# Turning a rounded numerical certificate into a proof: 4 electrons in 3 orbitals of CuCH₃

CuCH₃. Bond lengths in Å: Cu–C 1.89. We keep 4 electrons in 3 localized RHF/def2-SVP orbitals, and freeze the other 34. Filled in the mean field: 1 = d(Cu), 2 = σ(Cu–C). Empty: 3 = σ*(Cu–C).

H = Σ h_pq E_pq + ½ Σ (pq|rs) (E_pq E_rs − δ_qr E_ps), where E_pq = a†_p↑ a_q↑ + a†_p↓ a_q↓. It is defined by these rounded integrals, in units of 10 millihartree, with h_pq = h_qp and (pq|rs) = (qp|rs) = (rs|pq). Any others are zero.
h11 = −212, h22 = −163, h33 = −117, h12 = 16, h13 = 18, h23 = 4
(11|11) = 93, (11|22) = 37, (11|33) = 38, (22|22) = 49, (22|33) = 34, (33|33) = 31
(12|12) = 1, (13|13) = 4, (23|23) = 8
(11|12) = −6, (11|13) = −14, (11|23) = 4, (22|12) = −3, (22|13) = −1, (22|23) = −11, (33|12) = −2, (33|13) = −2, (33|23) = −3
(12|13) = 2, (12|23) = 1, (13|23) = −1

Proved bounds are rounded outwards, and the gaps between them come from the printed numbers. Means, estimates and other approximate numbers below are rounded one at a time, so a list of them can miss its exact total in the last digit, and one that shows as zero may just be small.

Let E be the lowest energy of 4 electrons with total spin 0. A numerical solver can find a sum of squares that nearly equals H − L, but its output is inexact, so it proves nothing as it stands. The aim is to repair it while giving up as little of L as possible. We keep very few digits here, so that the cost of each step shows.

## A trial state

H is small enough to diagonalize numerically, so we use the ground state and its energy to choose a short trial state, allowing up to nine configurations and 30 determinants in all. For an upper bound, mix these configurations, where |2↑↓⟩ means a†_1↑ a†_1↓ a†_2↑ a†_3↓ acting on the vacuum, and so on:
φ1 = |220⟩
φ2 = |202⟩
φ3 = |2↑↓⟩ − |2↓↑⟩
φ4 = |022⟩
The determinant |220⟩ has the energy −2·212 − 2·163 + 93 + 49 + 4·37 − 2·1 = −462. By the Slater–Condon rules, the lower triangle of ⟨φi|H + 462|φj⟩ is
φ1: 0
φ2: 8, 72
φ3: −2, 14, 76
φ4: 4, 1, −4, 102
Take ψ = 50 φ1 − 6 φ2 + 2 φ3 − 2 φ4. Then ⟨ψ|H + 462|ψ⟩ = −2976 and ⟨ψ|ψ⟩ = 2548, so E ≤ −462 − 2976/2548 ≤ −463.16.

## The solver's answer

Let e_pqrs = E_pq E_rs − δ_qr E_ps, n_p = E_pp and T_pq = E_pq + E_qp, with numbers in place of subscripts, as in e1123, let N count the electrons, and let S² be the square of their total spin. P_pp = a_p↓ a_p↑ and P_pq = a_q↓ a_p↑ + a_p↓ a_q↑ remove singlet pairs. R_pq = (√2 a_q↑ a_p↑, a_q↓ a_p↑ + a_q↑ a_p↓, √2 a_q↓ a_p↓) removes a triplet pair. S_pq = ½ a_p† σ a_q, with σ the Pauli matrices, is a spin vector. Products of vectors are summed over their components. We give the solver a small penalty, refined over three runs, that favours using fewer operators. The solver says that H − L ≈ Σ G_XY X†Y + Z, with L = −463.18, where
Z = (N − 4)(−94.6 + 20.7 n1 + 26.6 n2 + 15.5 n3 − 4.2 T12 − 1.4 T13 − 2.5 T23) + 0.1 S²
vanishes on the states in question. G should be positive semidefinite, which would make the first part a sum of squares. It has these blocks, shown by their lower triangles.

Block 1:
P11†: 51.6
P22†: 11.7, 2.6
P33†: 3.5, 0.8, 0.2
P12†: −2, −0.4, −0.1, 0.1
P13†: −12.2, −2.8, −0.9, 0.8, 4.8
P23†: 0.1, 0, 0, 0, −0.1, 0

Block 2:
R12†: 0
R13†: 0, 0
R23†: 0.3, −0.3, 3.3

Block 3:
n1: 0
E12: 0.2, 5.3
E13: −0.1, −1.7, 0.7
E21: −0.1, −1.4, 0.4, 0.4
n2: −0.1, −0.4, 0.3, 0.1, 0.1
E23: 0.7, 2.3, −2.4, −0.3, −1.5, 17.2
E31: 0, −0.1, 0, 0, 0, 0, 0
E32: 0.1, 0.2, −0.3, 0, −0.2, 2, 0, 0.2
n3: 0, 0, 0, 0, 0, 0.1, 0, 0, 0

Block 4:
S11: 0.1
S12: 0, 19.9
S13: 0.4, −9.4, 6.1
S21: 0, 5.2, −2.6, 1.4
S22: −0.6, −2.3, −1.7, −0.3, 4.7
S23: −1.3, −1.9, −5.1, 0.1, 10.1, 22.1
S31: 0, 0.6, −0.3, 0.2, 0, 0.1, 0
S32: 0.1, −0.1, 0.6, −0.1, −1, −2.2, 0, 0.2
S33: −0.1, 0.2, −0.4, 0.1, 0.4, 1, 0, −0.1, 0

## What is wrong with it

First, the identity isn't exact. To find the error ε = H − L − Z − Σ G X†Y, put everything in normal order, using
P_pr†P_qs = e_pqrs + e_psrq, halved for each P with two equal indices
R_pr†R_qs = e_pqrs − e_psrq
E_qp†E_rs = e_pqrs + δ_qr E_ps
S_qp†S_rs = ¾ δ_qr E_ps − ¼ e_pqrs − ½ e_psrq
The adjoints of P and R give the same two-electron terms, along with one-electron terms and constants from their commutators. An operator and its adjoint have the same mean in a real state, so we count them together. For example, here are a few coefficients in H, less those in Z and in each block that has them:
e1233: −4 + 8.4 + 0.2 + 0.6 − 4.95 = 0.25
e1322: −2 + 2.8 + 0.6 − 0.6 − 0.85 = −0.05
e1331: 4 + 0.1 − 4.8 − 0.7 + 1.425 = 0.025
e2222: 24.5 − 26.525 − 1.3 − 0.1 + 3.525 = 0.1
e2332: 8 + 0.1 + 3.3 − 17.4 + 5.975 = −0.025
Altogether,
ε = 0.78 − 0.4 E11 − 0.15 E12 − 0.35 E13 − 0.275 E22 + 0.1 E23 − 0.125 E33 + 0.15 e1111 + 0.2 e1112 + 0.2 e1122 + 0.05 e1133 − 0.1 e1212 + 0.2 e1213 + 0.025 e1221 − 0.1 e1222 − 0.1 e1223 + 0.25 e1233 + 0.05 e1313 − 0.05 e1322 − 0.15 e1323 + 0.025 e1331 + 0.15 e1332 + 0.1 e2222 + 0.05 e2223 − 0.1 e2323 − 0.025 e2332 + 0.15 e2333 − 0.025 e3333

Second, an optimal G has eigenvalues at zero, and rounding pushes some of them below it. The blocks' lowest eigenvalues, rounded down and checked exactly, are −0.118, −0.054, −0.103 and −0.125.

## The crudest repair

The mean of each E is at most 2 in size, and that of each e at most 4. Adding up the sizes of the coefficients gives ε ≥ 0.78 − 2·1.4 − 4·2.25 = −11.02. A block whose lowest eigenvalue is −η is at least −η Σ X†X, and each X†X is at most its largest eigenvalue:
block 1: Σ X†X ≤ 1 + 1 + 1 + 2 + 2 + 2 = 9
block 2: Σ X†X ≤ 6 + 6 + 6 = 18
block 3: Σ X†X ≤ 4 + 2 + 2 + 2 + 4 + 2 + 2 + 2 + 4 = 24
block 4: Σ X†X ≤ 0.75 + 1.5 + 1.5 + 1.5 + 0.75 + 1.5 + 1.5 + 1.5 + 0.75 = 11.25
So E ≥ −463.18 − 11.02 − 9·0.118 − 18·0.054 − 24·0.103 − 11.25·0.125 = −480.11225.

## Using the number of pairs

That allows every term of ε to be as bad as the limits of 2 and 4 permit, all at once, although its mean in ψ is only about 0.70. A better way is to treat ε like a Hamiltonian. For a fixed number of particles it is a constant plus a sum over pairs, with its one-particle part shared among each particle's partners. So it is at least that constant, plus the number of singlet pairs times the lowest singlet eigenvalue of that two-particle matrix, and the same for triplets. Here the electrons form 3 singlet and 3 triplet pairs, and the 2 holes 1 and 0. With the eigenvalues rounded down,
by electrons, ε ≥ 0.78 − 3·0.463 − 3·0.162 = −1.095
by holes, ε ≥ 0.58 − 0.792 = −0.212

The same method applies to the sum of the terms −η Σ X†X, whose mean in ψ is about −1.73. By electrons, it is at least −2.034 − 3·0.196 + 3·0.219 = −1.965. By holes, it is at least −1.236 − 0.611 = −1.847. So E ≥ −463.18 − 0.212 − 1.847 = −465.239.

## Letting the pair blocks absorb the errors

An error only matters in the directions where G is nearly zero. Elsewhere G can absorb it for nothing. The blocks of P and R are themselves a two-particle matrix for electrons, and those of their adjoints are one for holes. So add ε, and the terms −η Σ X†X of all the other blocks, to one of these before taking its lowest eigenvalues.
With blocks 1 and 2, by holes, the sum is at least −0.656 − 1.073 = −1.729.
So E ≥ −463.18 − 1.729 = −464.909.

## Raising only the cheap diagonal entries

Adding η to every diagonal entry of a block costs η times the mean of Σ X†X. It may be cheaper to raise only the entries that its negative directions need, and among those to prefer an X†X with a small mean in ψ.
In block 3 the means are about 3.99, 0.00, 0.00, 0.03, 3.93, 0.03, 1.97, 1.97 and 0.07. Adding 0.09 for n1, 0.34 for E13, 0.22 for E21, 0.08 for n2, 0.01 for E31, 0.07 for E32 and 0.03 for n3 makes it positive.
In block 4 the means are about 0.00, 0.00, 0.00, 0.02, 0.00, 0.02, 1.47, 1.47 and 0.00. Adding 0.09 for S11, 0.27 for S13, 0.1 for S21, 0.17 for S22, 0.06 for S31, 0.08 for S32 and 0.13 for S33 makes it positive.
With these in place of the terms in η, the sum by holes is at least −0.22 − 1.215 = −1.435. So E ≥ −463.18 − 1.435 = −464.615.

## Writing out the squares instead

Another way to make a block positive is to write it as explicit squares. Complete the square on its largest diagonal entry, round the coefficients, and repeat until only rounding errors are left. Squares are positive however they are rounded, and what is left of the block joins ε.
block 3: 17.2|E23 + 0.04 n1 + 0.13 E12 − 0.14 E13 − 0.02 E21 − 0.09 n2 + 0.12 E32 + 0.01 n3|² + 5.01|E12 + 0.02 n1 − 0.28 E13 − 0.27 E21 − 0.04 n2 − 0.02 E31 − 0.01 E32|²
block 4: 22.1|S23 − 0.06 S11 − 0.09 S12 − 0.23 S13 + 0.46 S22 − 0.1 S32 + 0.05 S33|² + 19.7|S12 − 0.01 S11 − 0.5 S13 + 0.26 S21 − 0.07 S22 + 0.03 S31 − 0.02 S32 + 0.02 S33|²
With no terms in η, the sum by holes is then at least 0.061904 − 0.611 = −0.549096. So E ≥ −463.18 − 0.549096 = −463.729096.

## What each repair costs

| repair | loss from L, in millihartree |
| --- | --- |
| adding up the sizes | 169 |
| counting pairs | 20.6 |
| absorbing the errors | 17.3 |
| raising only the cheap entries | 14.4 |
| writing out the squares | 5.49 |

## Result

So, rounding outwards, −463.73 ≤ E ≤ −463.16 is proved for this Hamiltonian. The window is 0.57 wide (about 5.7 millihartree). Diagonalizing in floating point gives E ≈ −463.18, which isn't part of the proof.

# The same method for the out-of-plane π electrons of isocyanic acid with its N–C–O angle at 80°

Isocyanic acid (CHNO, SMILES N=C=O), with its N–C–O angle set to 80°. Bond lengths in Å: N–C 1.19. We keep 4 electrons in 3 delocalized RHF/cc-pVDZ orbitals, named by their main parts, and freeze the other 18. Filled in the mean field: 1 = p(N) + p(C) + p(O), 2 = p(N) − p(O). Empty: 3 = p(N) − p(C).

H = Σ h_pq E_pq + ½ Σ (pq|rs) (E_pq E_rs − δ_qr E_ps), where E_pq = a†_p↑ a_q↑ + a†_p↓ a_q↓. It is defined by these rounded integrals, in units of 5 millihartree, with h_pq = h_qp and (pq|rs) = (qp|rs) = (rs|pq). Any others are zero.
h11 = −425, h22 = −356, h33 = −263, h12 = 14, h13 = −15, h23 = 2
(11|11) = 116, (11|22) = 95, (11|33) = 90, (22|22) = 106, (22|33) = 84, (33|33) = 113
(12|12) = 29, (13|13) = 14, (23|23) = 13
(11|12) = −21, (11|13) = 8, (11|23) = −9, (22|12) = 6, (22|13) = 11, (22|23) = 10, (33|12) = 3, (33|13) = −13, (33|23) = −5
(12|13) = −6, (12|23) = 15, (13|23) = 3

Let E be the lowest energy of 4 electrons with total spin 0.

## A trial state

H is small enough to diagonalize numerically, so we use the ground state and its energy to choose a short trial state, allowing up to nine configurations and 30 determinants in all. For an upper bound, mix these configurations, where |↑↓2⟩ means a†_1↑ a†_2↓ a†_3↑ a†_3↓ acting on the vacuum, and so on:
φ1 = |220⟩
φ2 = |202⟩
φ3 = |022⟩
φ4 = |↑↓2⟩ − |↓↑2⟩
The determinant |220⟩ has the energy −2·425 − 2·356 + 116 + 106 + 4·95 − 2·29 = −1018. By the Slater–Condon rules, the lower triangle of ⟨φi|H + 1018|φj⟩ is
φ1: 0
φ2: 13, 203
φ3: 14, 29, 309
φ4: −6, −8, 46, 538
Take ψ = 100 φ1 − 6 φ2 − 4 φ3 + φ4. Then ⟨ψ|H + 1018|ψ⟩ = −14090 and ⟨ψ|ψ⟩ = 10054, so E ≤ −1018 − 14090/10054 ≤ −1019.40.

## The solver's answer

The solver says that H − L ≈ Σ G_XY X†Y + Z, with L = −1019.48, where
Z = (N − 4)(−185.3 + 60.1 n1 + 11.7 n2 + 78.4 n3 + 4.8 T12 − 4.6 T13 − 5.1 T23) + 28.2 S²
vanishes on the states in question. G should be positive semidefinite, which would make the first part a sum of squares. It has these blocks, shown by their lower triangles.

Block 1:
P11†: 37.2
P22†: 46.2, 123.7
P33†: 3.5, 8.8, 0.6
P12†: −26.9, 2.1, −0.1, 38.6
P13†: 8.1, 12.2, 0.9, −4.7, 1.8
P23†: −5.3, 15.3, 1, 15.5, −0.4, 7.9

Block 2:
R12†: 0
R13†: 0.2, 3.2
R23†: 0, 0.5, 0.1

Block 3:
n1: 0.7
E12: 2.9, 13.1
E13: 1, −0.9, 62.7
E21: −1.9, −8.6, 0, 5.7
n2: −0.7, −2.9, −0.2, 1.9, 0.6
E23: 0.7, 2.8, 5, −1.3, −0.3, 33.1
E31: 0.1, 0.1, 2.8, −0.1, 0, 0.7, 0.1
E32: 0, 0.1, 1.3, 0, 0, 2, 0.1, 0.1
n3: 0, 0.2, −1.5, −0.1, 0, −0.6, −0.1, −0.1, 0

Block 4:
S11: 0.3
S12: 0, 0
S13: −4.7, 0.6, 79.5
S21: −0.1, 0, 1.1, 0
S22: 0.1, 0, −1.5, 0, 0
S23: −0.2, 0, 3.9, 0.1, −0.1, 0.2
S31: 0.2, 0, −3.3, 0, 0.1, −0.2, 0.1
S32: 0.1, 0, −1.3, 0, 0, −0.1, 0.1, 0
S33: −0.6, 0.1, 10.9, 0.2, −0.2, 0.5, −0.5, −0.2, 1.5

## What is wrong with it

First, the identity isn't exact.
For example, here are a few coefficients in H, less those in Z and in each block that has them:
e1111: 58 − 38.95 − 18.6 − 0.7 + 0.225 = −0.025
e1233: 6 − 9.6 + 0.8 − 1 − 0.2 + 4.15 = 0.15
e1331: 14 + 28.2 − 1.8 + 3.2 − 62.8 + 19.3 = 0.1
e2223: 20 + 10.2 − 30.6 + 0.6 − 0.15 = 0.05
e2332: 13 + 28.2 − 7.9 + 0.1 − 33.2 − 0.15 = 0.05
Altogether,
ε = 0.38 − 0.15 E11 − 0.55 E12 − 0.15 E13 − 0.05 E22 − 0.05 E23 − 0.15 E33 − 0.025 e1111 + 0.05 e1112 + 0.05 e1113 + 0.15 e1122 + 0.35 e1123 + 0.1 e1133 + 0.05 e1213 − 0.1 e1221 + 0.2 e1222 + 0.05 e1223 + 0.15 e1233 − 0.05 e1313 − 0.05 e1323 + 0.1 e1331 − 0.1 e1332 + 0.2 e1333 + 0.05 e2223 + 0.05 e2323 + 0.05 e2332 + 0.05 e2333 + 0.075 e3333

Second, an optimal G has eigenvalues at zero, and rounding pushes some of them below it. The blocks' lowest eigenvalues, rounded down and checked exactly, are −0.088, −0.031, −0.123 and −0.163.

## The crudest repair

Adding up the sizes of the coefficients gives ε ≥ 0.38 − 2·1.1 − 4·2.05 = −10.02. A block whose lowest eigenvalue is −η is at least −η Σ X†X, and each X†X is at most its largest eigenvalue:
block 1: Σ X†X ≤ 1 + 1 + 1 + 2 + 2 + 2 = 9
block 2: Σ X†X ≤ 6 + 6 + 6 = 18
block 3: Σ X†X ≤ 4 + 2 + 2 + 2 + 4 + 2 + 2 + 2 + 4 = 24
block 4: Σ X†X ≤ 0.75 + 1.5 + 1.5 + 1.5 + 0.75 + 1.5 + 1.5 + 1.5 + 0.75 = 11.25
So E ≥ −1019.48 − 10.02 − 9·0.088 − 18·0.031 − 24·0.123 − 11.25·0.163 = −1035.63575.

## Using the number of pairs

That allows every term of ε to be as bad as the limits of 2 and 4 permit, all at once, although its mean in ψ is only about 0.73. A better way is to treat ε like a Hamiltonian. Here the electrons form 3 singlet and 3 triplet pairs, and the 2 holes 1 and 0. With the eigenvalues rounded down,
by electrons, ε ≥ 0.38 − 3·0.267 − 3·0.179 = −0.958
by holes, ε ≥ 0.68 − 1.043 = −0.363

The same method applies to the sum of the terms −η Σ X†X, whose mean in ψ is about −2.05. By electrons, it is at least −1.35 − 3·0.368 + 3·0.075 = −2.229. By holes, it is at least −1.476 − 0.665 = −2.141. So E ≥ −1019.48 − 0.363 − 2.141 = −1021.984.

## Letting the pair blocks absorb the errors

The blocks of P and R are themselves a two-particle matrix for electrons, and those of their adjoints are one for holes. So add ε, and the terms −η Σ X†X of all the other blocks, to one of these before taking its lowest eigenvalues.
With blocks 1 and 2, by holes, the sum is at least −0.796 − 1.185 = −1.981.
So E ≥ −1019.48 − 1.981 = −1021.461.

## Raising only the cheap diagonal entries

In block 3 the means are about 3.99, 0.00, 0.00, 0.01, 3.99, 0.01, 1.99, 1.99 and 0.02. Adding 0.07 for n1, 0.19 for E21, 0.12 for n2, 0.14 for E31, 0.11 for E32 and 0.14 for n3 makes it positive.
In block 4 the means are about 0.00, 0.00, 0.00, 0.01, 0.00, 0.01, 1.49, 1.49 and 0.00. Adding 0.14 for S11, 0.08 for S12, 0.22 for S21, 0.23 for S22, 0.18 for S23, 0.12 for S31, 0.08 for S32 and 0.21 for S33 makes it positive.
With these in place of the terms in η, the sum by holes is at least −0.64 − 0.914 = −1.554. So E ≥ −1019.48 − 1.554 = −1021.034.

## Writing out the squares instead

block 3: 62.7|E13 + 0.02 n1 − 0.01 E12 + 0.08 E23 + 0.04 E31 + 0.02 E32 − 0.02 n3|² + 32.7|E23 + 0.02 n1 + 0.09 E12 − 0.04 E21 − 0.01 n2 + 0.02 E31 + 0.06 E32 − 0.02 n3|² + 12.8|E12 + 0.22 n1 − 0.66 E21 − 0.22 n2 + 0.01 E31 + 0.02 n3|²
block 4: 79.5|S13 − 0.06 S11 + 0.01 S12 + 0.01 S21 − 0.02 S22 + 0.05 S23 − 0.04 S31 − 0.02 S32 + 0.14 S33|²
With no terms in η, the sum by holes is then at least 0.24644 − 1.575 = −1.32856. So E ≥ −1019.48 − 1.32856 = −1020.80856.

## What each repair costs

| repair | loss from L, in millihartree |
| --- | --- |
| adding up the sizes | 80.8 |
| counting pairs | 12.5 |
| absorbing the errors | 9.91 |
| raising only the cheap entries | 7.77 |
| writing out the squares | 6.64 |

## Result

So, rounding outwards, −1020.81 ≤ E ≤ −1019.40 is proved for this Hamiltonian. The window is 1.41 wide (about 7.0 millihartree). Diagonalizing in floating point gives E ≈ −1019.48, which isn't part of the proof.

# The same method for the out-of-plane π electrons of isocyanic acid with its N–C–O angle at 120°

Isocyanic acid (CHNO, SMILES N=C=O), with its N–C–O angle set to 120°. Bond lengths in Å: N–C 1.19; C–O 1.15. We keep 4 electrons in 3 delocalized RHF/cc-pVDZ orbitals, named by their main parts, and freeze the other 18. Filled in the mean field: 1 = p(N) + p(C) + p(O), 2 = p(N) − p(O). Empty: 3 = p(N) − p(C) + p(O).

H = Σ h_pq E_pq + ½ Σ (pq|rs) (E_pq E_rs − δ_qr E_ps), where E_pq = a†_p↑ a_q↑ + a†_p↓ a_q↓. It is defined by these rounded integrals, in units of 5 millihartree, with h_pq = h_qp and (pq|rs) = (qp|rs) = (rs|pq). Any others are zero.
h11 = −376, h22 = −328, h33 = −266, h12 = 11, h13 = 1, h23 = 9
(11|11) = 101, (11|22) = 88, (11|33) = 95, (22|22) = 97, (22|33) = 88, (33|33) = 107
(12|12) = 30, (13|13) = 20, (23|23) = 21
(11|12) = −14, (11|13) = 1, (11|23) = −12, (22|12) = 3, (22|13) = 10, (22|23) = 6, (33|12) = 2, (33|13) = −10, (33|23) = −2
(12|13) = −7, (12|23) = 22, (13|23) = 2

Let E be the lowest energy of 4 electrons with total spin 0.

## A trial state

H is small enough to diagonalize numerically, so we use the ground state and its energy to choose a short trial state, allowing up to nine configurations and 30 determinants in all. For an upper bound, mix these configurations, where |↑2↓⟩ means a†_1↑ a†_2↑ a†_2↓ a†_3↓ acting on the vacuum, and so on:
φ1 = |220⟩
φ2 = |202⟩
φ3 = |022⟩
φ4 = |↑2↓⟩ − |↓2↑⟩
φ5 = |↑↓2⟩ − |↓↑2⟩
The determinant |220⟩ has the energy −2·376 − 2·328 + 101 + 97 + 4·88 − 2·30 = −918. By the Slater–Condon rules, the lower triangle of ⟨φi|H + 918|φj⟩ is
φ1: 0
φ2: 21, 182
φ3: 20, 30, 244
φ4: 0, −44, −22, 266
φ5: −4, −2, 32, −30, 464
Take ψ = 100 φ1 − 11 φ2 − 7 φ3 − 2 φ4 + φ5. Then ⟨ψ|H + 918|ψ⟩ = −37710 and ⟨ψ|ψ⟩ = 10180, so E ≤ −918 − 37710/10180 ≤ −921.70.

## The solver's answer

The solver says that H − L ≈ Σ G_XY X†Y + Z, with L = −921.73, where
Z = (N − 4)(−161.8 + 54.5 n1 + 11.3 n2 + 72.3 n3 + 4.3 T12 − 12.3 T13 − 4 T23) + 26.3 S²
vanishes on the states in question. G should be positive semidefinite, which would make the first part a sum of squares. It has these blocks, shown by their lower triangles.

Block 1:
P11†: 31.1
P22†: 49.2, 113.8
P33†: 6.4, 14.8, 1.9
P12†: −18.7, −1, 0, 35.5
P13†: 12.5, 19.8, 2.6, −7.5, 5
P23†: −5.8, 10.4, 1.6, 22.1, −2.5, 17.6

Block 2:
R12†: 0
R13†: −0.1, 1.9
R23†: 0, 0.1, 0

Block 3:
n1: 0.1
E12: 1.2, 14.4
E13: 1.3, 0.6, 55.6
E21: −0.8, −9.6, −0.6, 6.4
n2: −0.1, −1.2, −0.1, 0.8, 0.1
E23: 0.2, 2, 4.5, −0.6, −0.4, 29.4
E31: 0.1, −0.1, 4, 0, 0, 0.6, 0.3
E32: 0, −0.1, 1, 0.2, 0, 3.1, 0.1, 0.3
n3: 0, 0.1, −1, 0, 0, 0.4, −0.1, 0, 0

Block 4:
S11: 0
S12: 0, 0
S13: 0.7, 1.1, 50.7
S21: 0, 0, 0.8, 0
S22: 0, 0, −1.2, 0, 0
S23: 0, 0, −0.1, 0, 0, 0
S31: −0.1, −0.1, −3.7, −0.1, 0.1, 0, 0.3
S32: 0, 0, −0.5, 0, 0, 0, 0, 0
S33: 0, 0, −1.3, 0, 0, 0, 0.1, 0, 0

## What is wrong with it

First, the identity isn't exact.
For example, here are a few coefficients in H, less those in Z and in each block that has them:
e1113: 2 + 24.6 − 25 − 2.8 + 0.9 = −0.3
e1123: −24 + 8 + 15 + 0.2 − 0.4 + 1 = −0.2
e1233: 4 − 8.6 + 5 − 0.2 − 0.2 − 0.1 = −0.1
e1331: 20 + 26.3 − 5 + 1.9 − 55.9 + 12.75 = 0.05
e1333: −20 + 24.6 − 5.2 + 2.2 − 1.8 = −0.2
Altogether,
ε = 0.13 − 0.15 E11 − 0.2 E12 + 0.2 E13 + 0.075 E22 + 0.35 E23 + 0.15 E33 + 0.075 e1111 − 0.3 e1113 + 0.05 e1122 − 0.2 e1123 − 0.05 e1133 + 0.05 e1213 + 0.2 e1222 + 0.1 e1223 + 0.1 e1231 − 0.1 e1233 + 0.05 e1313 + 0.05 e1322 + 0.05 e1323 + 0.05 e1331 − 0.05 e1332 − 0.2 e1333 − 0.075 e2222 − 0.05 e2233 − 0.025 e3333

Second, an optimal G has eigenvalues at zero, and rounding pushes some of them below it. The blocks' lowest eigenvalues, rounded down and checked exactly, are −0.07, −0.011, −0.11 and −0.126.

## The crudest repair

Adding up the sizes of the coefficients gives ε ≥ 0.13 − 2·1.125 − 4·1.825 = −9.42. A block whose lowest eigenvalue is −η is at least −η Σ X†X, and each X†X is at most its largest eigenvalue:
block 1: Σ X†X ≤ 1 + 1 + 1 + 2 + 2 + 2 = 9
block 2: Σ X†X ≤ 6 + 6 + 6 = 18
block 3: Σ X†X ≤ 4 + 2 + 2 + 2 + 4 + 2 + 2 + 2 + 4 = 24
block 4: Σ X†X ≤ 0.75 + 1.5 + 1.5 + 1.5 + 0.75 + 1.5 + 1.5 + 1.5 + 0.75 = 11.25
So E ≥ −921.73 − 9.42 − 9·0.07 − 18·0.011 − 24·0.11 − 11.25·0.126 = −936.0355.

## Using the number of pairs

That allows every term of ε to be as bad as the limits of 2 and 4 permit, all at once, although its mean in ψ is only about 0.17. A better way is to treat ε like a Hamiltonian. Here the electrons form 3 singlet and 3 triplet pairs, and the 2 holes 1 and 0. With the eigenvalues rounded down,
by electrons, ε ≥ 0.13 − 3·0.181 − 3·0.165 = −0.908
by holes, ε ≥ −0.07 − 0.193 = −0.263

The same method applies to the sum of the terms −η Σ X†X, whose mean in ψ is about −1.77. By electrons, it is at least −0.828 − 3·0.396 + 3·0.036 = −1.908. By holes, it is at least −1.32 − 0.518 = −1.838. So E ≥ −921.73 − 0.263 − 1.838 = −923.831.

## Letting the pair blocks absorb the errors

The blocks of P and R are themselves a two-particle matrix for electrons, and those of their adjoints are one for holes. So add ε, and the terms −η Σ X†X of all the other blocks, to one of these before taking its lowest eigenvalues.
With blocks 1 and 2, by holes, the sum is at least −1.39 − 0.287 = −1.677.
So E ≥ −921.73 − 1.677 = −923.407.

## Raising only the cheap diagonal entries

In block 3 the means are about 3.98, 0.01, 0.01, 0.02, 3.95, 0.02, 1.97, 1.97 and 0.07. Adding 0.04 for n1, 0.44 for E12, 0.05 for E21, 0.02 for n2, 0.04 for E31, 0.08 for E32 and 0.26 for n3 makes it positive.
In block 4 the means are about 0.00, 0.01, 0.01, 0.02, 0.00, 0.02, 1.47, 1.47 and 0.00. Adding 0.21 for S11, 0.14 for S12, 0.18 for S21, 0.13 for S22, 0.02 for S23, 0.05 for S31, 0.03 for S32 and 0.12 for S33 makes it positive.
With these in place of the terms in η, the sum by holes is at least −1.35 − 0.691 = −2.041. So E ≥ −921.73 − 2.041 = −923.771.

## Writing out the squares instead

block 3: 55.6|E13 + 0.02 n1 + 0.01 E12 − 0.01 E21 + 0.08 E23 + 0.07 E31 + 0.02 E32 − 0.02 n3|² + 29|E23 + 0.07 E12 − 0.02 E21 − 0.01 n2 + 0.01 E31 + 0.1 E32 + 0.02 n3|² + 14.3|E12 + 0.08 n1 − 0.67 E21 − 0.08 n2 − 0.01 E31 − 0.02 E32|²
block 4: 50.7|S13 + 0.01 S11 + 0.02 S12 + 0.02 S21 − 0.02 S22 − 0.07 S31 − 0.01 S32 − 0.03 S33|²
With no terms in η, the sum by holes is then at least −0.0816 − 0.45 = −0.5316. So E ≥ −921.73 − 0.5316 = −922.2616.

## What each repair costs

| repair | loss from L, in millihartree |
| --- | --- |
| adding up the sizes | 71.5 |
| counting pairs | 10.5 |
| absorbing the errors | 8.38 |
| raising only the cheap entries | 10.2 |
| writing out the squares | 2.66 |

## Result

So, rounding outwards, −922.27 ≤ E ≤ −921.70 is proved for this Hamiltonian. The window is 0.57 wide (about 2.8 millihartree). Diagonalizing in floating point gives E ≈ −921.73, which isn't part of the proof.

# The same method for the out-of-plane π electrons of isocyanic acid with its N–C–O angle at 180°

Isocyanic acid (CHNO, SMILES N=C=O), with its N–C–O angle set to 180°. Bond lengths in Å: N–C 1.19; C–O 1.15. We keep 4 electrons in 3 delocalized RHF/cc-pVDZ orbitals, named by their main parts, and freeze the other 18. Filled in the mean field: 1 = p(N) + p(C) + p(O), 2 = p(N) − p(O). Empty: 3 = p(N) − p(C) + p(O).

H = Σ h_pq E_pq + ½ Σ (pq|rs) (E_pq E_rs − δ_qr E_ps), where E_pq = a†_p↑ a_q↑ + a†_p↓ a_q↓. It is defined by these rounded integrals, in units of 5 millihartree, with h_pq = h_qp and (pq|rs) = (qp|rs) = (rs|pq). Any others are zero.
h11 = −369, h22 = −322, h33 = −262, h12 = 11, h13 = 6, h23 = 12
(11|11) = 101, (11|22) = 84, (11|33) = 95, (22|22) = 94, (22|33) = 89, (33|33) = 107
(12|12) = 30, (13|13) = 20, (23|23) = 22
(11|12) = −16, (11|23) = −14, (22|12) = 5, (22|13) = 8, (22|23) = 8, (33|12) = 3, (33|13) = −10, (33|23) = −2
(12|13) = −9, (12|23) = 22, (13|23) = 1

Let E be the lowest energy of 4 electrons with total spin 0.

## A trial state

H is small enough to diagonalize numerically, so we use the ground state and its energy to choose a short trial state, allowing up to nine configurations and 30 determinants in all. For an upper bound, mix these configurations, where |↑2↓⟩ means a†_1↑ a†_2↑ a†_2↓ a†_3↓ acting on the vacuum, and so on:
φ1 = |220⟩
φ2 = |202⟩
φ3 = |022⟩
φ4 = |↑2↓⟩ − |↓2↑⟩
φ5 = |2↑↓⟩ − |2↓↑⟩
The determinant |220⟩ has the energy −2·369 − 2·322 + 101 + 94 + 4·84 − 2·30 = −911. By the Slater–Condon rules, the lower triangle of ⟨φi|H + 911|φj⟩ is
φ1: 0
φ2: 22, 197
φ3: 20, 30, 256
φ4: 0, −44, −20, 278
φ5: 2, −18, 18, −2, 218
Take ψ = 100 φ1 − 11 φ2 − 7 φ3 − 2 φ4 − φ5. Then ⟨ψ|H + 911|ψ⟩ = −37117 and ⟨ψ|ψ⟩ = 10180, so E ≤ −911 − 37117/10180 ≤ −914.64.

## The solver's answer

The solver says that H − L ≈ Σ G_XY X†Y + Z, with L = −914.71, where
Z = (N − 4)(−160.7 + 51.3 n1 + 13.2 n2 + 75.5 n3 + 8.1 T12 − 14.3 T13 − 2.2 T23) + 30.3 S²
vanishes on the states in question. G should be positive semidefinite, which would make the first part a sum of squares. It has these blocks, shown by their lower triangles.

Block 1:
P11†: 43.8
P22†: 52.7, 112.7
P33†: 7.6, 14.3, 1.9
P12†: −24.6, −2.6, −1.5, 35
P13†: 15.1, 19.3, 2.7, −10.4, 6.2
P23†: −8.3, 9.5, 0.6, 21.7, −4.9, 15.5

Block 2:
n1: 0.2
E12: 1.8, 18.2
E13: 1, 2.3, 55.1
E21: −1.1, −11.3, −0.5, 7.1
n2: −0.2, −1.7, 0.1, 1.1, 0.2
E23: 0.1, 2.6, 5.7, −0.5, 0.6, 36.5
E31: 0.1, 0.3, 3.8, −0.1, 0, 0.8, 0.3
E32: 0, 0, 1.2, 0.1, 0.1, 3.9, 0.1, 0.4
n3: 0, 0, −0.9, 0, 0, −0.3, −0.1, 0, 0

Block 3:
S11: 0.2
S12: 0.2, 0.2
S13: 2.7, 3, 45.6
S21: 0.1, 0.1, 0.9, 0
S22: −0.1, −0.1, −1.8, 0, 0.1
S23: 0, 0, 0.4, 0, 0, 0
S31: −0.2, −0.2, −3.2, −0.1, 0.1, 0, 0.2
S32: 0, 0, −0.6, 0, 0, 0, 0, 0
S33: −0.2, −0.2, −3.5, −0.1, 0.1, 0, 0.2, 0, 0.3

## What is wrong with it

First, the identity isn't exact.
For example, here are a few coefficients in H, less those in Z and in each block that has them:
e1111: 50.5 − 28.575 − 21.9 − 0.2 + 0.15 = −0.025
e1112: −32 − 16.2 + 49.2 − 1.4 + 0.45 = 0.05
e1122: 84 − 49.35 − 35 + 0.4 + 0.05 = 0.1
e1333: −20 + 28.6 − 5.4 + 2 − 4.95 = 0.25
e2222: 47 + 9.525 − 56.35 − 0.2 + 0.075 = 0.05
Altogether,
ε = 0.11 − 0.025 E11 + 0.1 E12 + 0.05 E13 − 0.25 E22 − 0.1 E23 + 0.05 E33 − 0.025 e1111 + 0.05 e1112 − 0.05 e1113 + 0.1 e1122 − 0.1 e1123 − 0.05 e1133 + 0.05 e1212 + 0.05 e1213 − 0.05 e1221 + 0.05 e1222 − 0.1 e1223 − 0.15 e1231 − 0.15 e1233 + 0.15 e1322 + 0.1 e1323 − 0.05 e1331 + 0.1 e1332 + 0.25 e1333 + 0.05 e2222 − 0.1 e2323 − 0.2 e2333

Second, an optimal G has eigenvalues at zero, and rounding pushes some of them below it. The blocks' lowest eigenvalues, rounded down and checked exactly, are −0.077, −0.074 and −0.153.

## The crudest repair

Adding up the sizes of the coefficients gives ε ≥ 0.11 − 2·0.575 − 4·1.975 = −8.94. A block whose lowest eigenvalue is −η is at least −η Σ X†X, and each X†X is at most its largest eigenvalue:
block 1: Σ X†X ≤ 1 + 1 + 1 + 2 + 2 + 2 = 9
block 2: Σ X†X ≤ 4 + 2 + 2 + 2 + 4 + 2 + 2 + 2 + 4 = 24
block 3: Σ X†X ≤ 0.75 + 1.5 + 1.5 + 1.5 + 0.75 + 1.5 + 1.5 + 1.5 + 0.75 = 11.25
So E ≥ −914.71 − 8.94 − 9·0.077 − 24·0.074 − 11.25·0.153 = −927.84025.

## Using the number of pairs

That allows every term of ε to be as bad as the limits of 2 and 4 permit, all at once, although its mean in ψ is only about 0.12. A better way is to treat ε like a Hamiltonian. Here the electrons form 3 singlet and 3 triplet pairs, and the 2 holes 1 and 0. With the eigenvalues rounded down,
by electrons, ε ≥ 0.11 − 3·0.378 − 3·0.192 = −1.6
by holes, ε ≥ 0.11 − 0.914 = −0.804

The same method applies to the sum of the terms −η Σ X†X, whose mean in ψ is about −1.42. By electrons, it is at least −0.693 − 3·0.296 + 3·0.001 = −1.578. By holes, it is at least −0.888 − 0.613 = −1.501. So E ≥ −914.71 − 0.804 − 1.501 = −917.015.

## Letting the pair blocks absorb the errors

The blocks of P and R are themselves a two-particle matrix for electrons, and those of their adjoints are one for holes. So add ε, and the terms −η Σ X†X of all the other blocks, to one of these before taking its lowest eigenvalues.
With block 1, by holes, the sum is at least −0.778 − 1.005 = −1.783.
So E ≥ −914.71 − 1.783 = −916.493.

## Raising only the cheap diagonal entries

In block 2 the means are about 3.98, 0.01, 0.01, 0.02, 3.95, 0.02, 1.97, 1.97 and 0.07. Adding 0.05 for n1, 0.14 for E21, 0.02 for n2, 0.03 for E31, 0.07 for E32 and 0.08 for n3 makes it positive.
In block 3 the means are about 0.00, 0.01, 0.01, 0.02, 0.00, 0.02, 1.47, 1.47 and 0.00. Adding 0.11 for S11, 0.26 for S12, 0.17 for S21, 0.18 for S22, 0.2 for S23, 0.11 for S31, 0.1 for S32 and 0.42 for S33 makes it positive.
With these in place of the terms in η, the sum by holes is at least −0.49 − 0.961 = −1.451. So E ≥ −914.71 − 1.451 = −916.161.

## Writing out the squares instead

block 2: 55.1|E13 + 0.02 n1 + 0.04 E12 − 0.01 E21 + 0.1 E23 + 0.07 E31 + 0.02 E32 − 0.02 n3|² + 35.9|E23 + 0.07 E12 − 0.01 E21 + 0.02 n2 + 0.01 E31 + 0.11 E32 − 0.01 n3|² + 17.9|E12 + 0.1 n1 − 0.63 E21 − 0.1 n2 + 0.01 E31 − 0.02 E32|²
block 3: 45.6|S13 + 0.06 S11 + 0.07 S12 + 0.02 S21 − 0.04 S22 + 0.01 S23 − 0.07 S31 − 0.01 S32 − 0.08 S33|²
With no terms in η, the sum by holes is then at least 0.09564 − 0.251 = −0.15536. So E ≥ −914.71 − 0.15536 = −914.86536.

## What each repair costs

| repair | loss from L, in millihartree |
| --- | --- |
| adding up the sizes | 65.7 |
| counting pairs | 11.5 |
| absorbing the errors | 8.91 |
| raising only the cheap entries | 7.25 |
| writing out the squares | 0.777 |

## Result

So, rounding outwards, −914.87 ≤ E ≤ −914.64 is proved for this Hamiltonian. The window is 0.23 wide (about 1.1 millihartree). Diagonalizing in floating point gives E ≈ −914.71, which isn't part of the proof.